A lower bound from overlapping impurity models for a C₁₂H₁₂ non-Kekulé diradical with one square in the Hubbard model

The molecule is C₁₂H₁₂, with the SMILES [CH2]C(=C)C(C([CH2])=C)=C1C=CC1=C. Its 12 carbons, numbered in that order, have one π orbital each, and the 12 bonds are 1–2–3, 4–5–6, 8–9–10–11–12, 2–4, 4–8, 5–7 and 8–11. The Hamiltonian is H = −t Σ hᵢⱼ + U Σ nᵢ↑nᵢ↓, where hᵢⱼ = Σσ (c†ᵢσ cⱼσ + h.c.) hops along a bond. Here t = 1 and U = 3, so energies are in units of t.

We bound E₀, the lowest energy of this finite lattice model with 12 π electrons, by writing H as small impurity models plus free electrons.

Bounds are rounded outwards (lower ones down, upper ones up, after a tiny safety margin that can shift even round values). Gaps and their percentages come from the printed numbers.

The Hückel levels are ±2.396, ±1.889, ±1.414, ±0.698, ±0.448 and 0 (twice), so 12 free electrons leave an open shell, with two in the two orbitals at 0. The best determinant found, with Sᶻ = 1, gives −6.689 and a Lanczos vector of spin 1 over 853,776 determinants gives E₀ ≤ −7.596. The difference, 0.907, serves as the correlation energy.

Let P be the spin-summed density matrix of free electrons at a temperature τ. For τ = 0.5, the best of seven tried for single atoms, the chemical potential is 0.00 and the occupations, each rounded from its full value, are 1.98, 1.96, 1.89, 1.60, 1.42, 1.00 (×2), 0.58, 0.40, 0.11, 0.04 and 0.02. In P, atom i is tied to just one other orbital, its bath fᵢ ∝ Σ Pᵢⱼcⱼ over j ≠ i. Since 3n↑n↓ = 1.5(n − 1)² + 1.5(n − 1), we take from H, for each atom, the two-orbital piece 1.5(nᵢ − 1)² − vΣσ(c†ᵢσfᵢσ + h.c.), with fᵢ normalized. What remains has no interaction, and the lowest energies of all the parts add up to a lower bound, although the fᵢ overlap. A piece's lowest energy is 0.75 − √(0.5625 + 4v²). Below, fᵢ is row i of 100P, rounded and without its smallest entries, for the first of the equivalent atoms; v is tuned; and the slack is the piece's mean in the symmetry-averaged trial state less its bound.

atoms | fᵢ ∝ | v | energy ≥ | slack
1, 3, 6, 7 | 57c₂ − 8c₈ − 6c₅ + 3c₁₀ | 0.27 | −0.1742 | 0.100
2, 5 | 57c₁ + 57c₃ + 43c₄ − 6c₆ − 6c₇ − 5c₉ − 3c₁₁ | 0.99 | −1.3673 | 0.128
4 | 50c₈ + 43c₂ + 43c₅ − 14c₁₀ − 6c₁₂ | 0.5 | −0.5001 | 0.128
8 | 50c₄ + 45c₉ + 37c₁₁ − 8c₁ − 8c₃ − 8c₆ − 8c₇ | 0.42 | −0.3761 | 0.134
9 | 54c₁₀ + 45c₈ − 19c₁₂ − 5c₂ − 5c₅ | 0.37 | −0.3037 | 0.099
10 | 54c₉ + 43c₁₁ − 14c₄ + 3c₁ + 3c₃ + 3c₆ + 3c₇ | 0.35 | −0.2760 | 0.111
11 | 62c₁₂ + 43c₁₀ + 37c₈ − 3c₂ − 3c₅ | 0.59 | −0.6482 | 0.089
12 | 62c₁₁ − 19c₉ − 6c₄ | 0.35 | −0.2760 | 0.039

The 12 pieces add up to at least −5.8115. H's one-body matrix less theirs has eigenvalues e = ±1.1835, ±0.4519, ±0.0397, ±0.0239, ±0.0013 and 0 (twice), and the remainder is Σ e(n − 1) over those orbitals. With 12 electrons Σ e(n − 1) is at least −3.401, so E₀ ≥ −3.401 − 5.8115 = −9.2125. The 12 pieces' slacks add up to 1.256, which is 78% of the 1.6165 between this and the upper bound.

With P unrounded, τ sets how far the baths reach. A piece can also be a bond with its baths (orthogonalized to it and each other), any one-body terms and tuned shares of U. Each bound is found and verified in about 0.1 s for atoms and 0.7 s for bonds, and gaps are shares of the correlation energy.

τ | neighbours' share of Σ Pᵢⱼ², i ≠ j | E₀ ≥ from 12 atoms | gap | E₀ ≥ from 12 bonds | gap
0.1 | 86% | −9.783 | 241% | −8.258 | 73%
0.2 | 89% | −9.574 | 218% | −8.206 | 67%
0.3 | 92% | −9.368 | 195% | −8.147 | 61%
0.5 | 96% | −9.184 | 175% | −8.091 | 55%
0.7 | 98% | −9.203 | 177% | −8.049 | 50%
1 | 99% | −9.331 | 191% | −8.022 | 47%
2 | 99.9% | −9.571 | 218% | −8.086 | 54%

At τ = 1, the 17 connected triples with their baths (up to six orbitals, 33 s) give E₀ ≥ −7.792, a gap of 22%. Without baths, the bounds and gaps are −13.691 (672%) for atoms, −11.525 (433%) for bonds, −9.880 (252%) for triples and −8.186 (65%) for connected sets of four. At best, −7.792 ≤ E₀ ≤ −7.596. At other U, the best of those temperatures give:

U | best determinant | E₀ ≤ | τ | E₀ ≥ from atoms | gap | τ | E₀ ≥ from bonds | gap
0.5 | −12.324 | −12.379 | 0.1 | −12.640 | 475% | 0.1 | −12.427 | 87%
1 | −10.980 | −11.192 | 0.2 | −11.759 | 267% | 0.1 | −11.325 | 63%
2 | −8.514 | −9.177 | 0.3 | −10.356 | 178% | 0.7 | −9.491 | 47%
4 | −5.398 | −6.379 | 0.7 | −8.194 | 185% | 1 | −6.875 | 51%
8 | −2.919 | −3.706 | 2 | −5.370 | 211% | 2 | −4.159 | 58%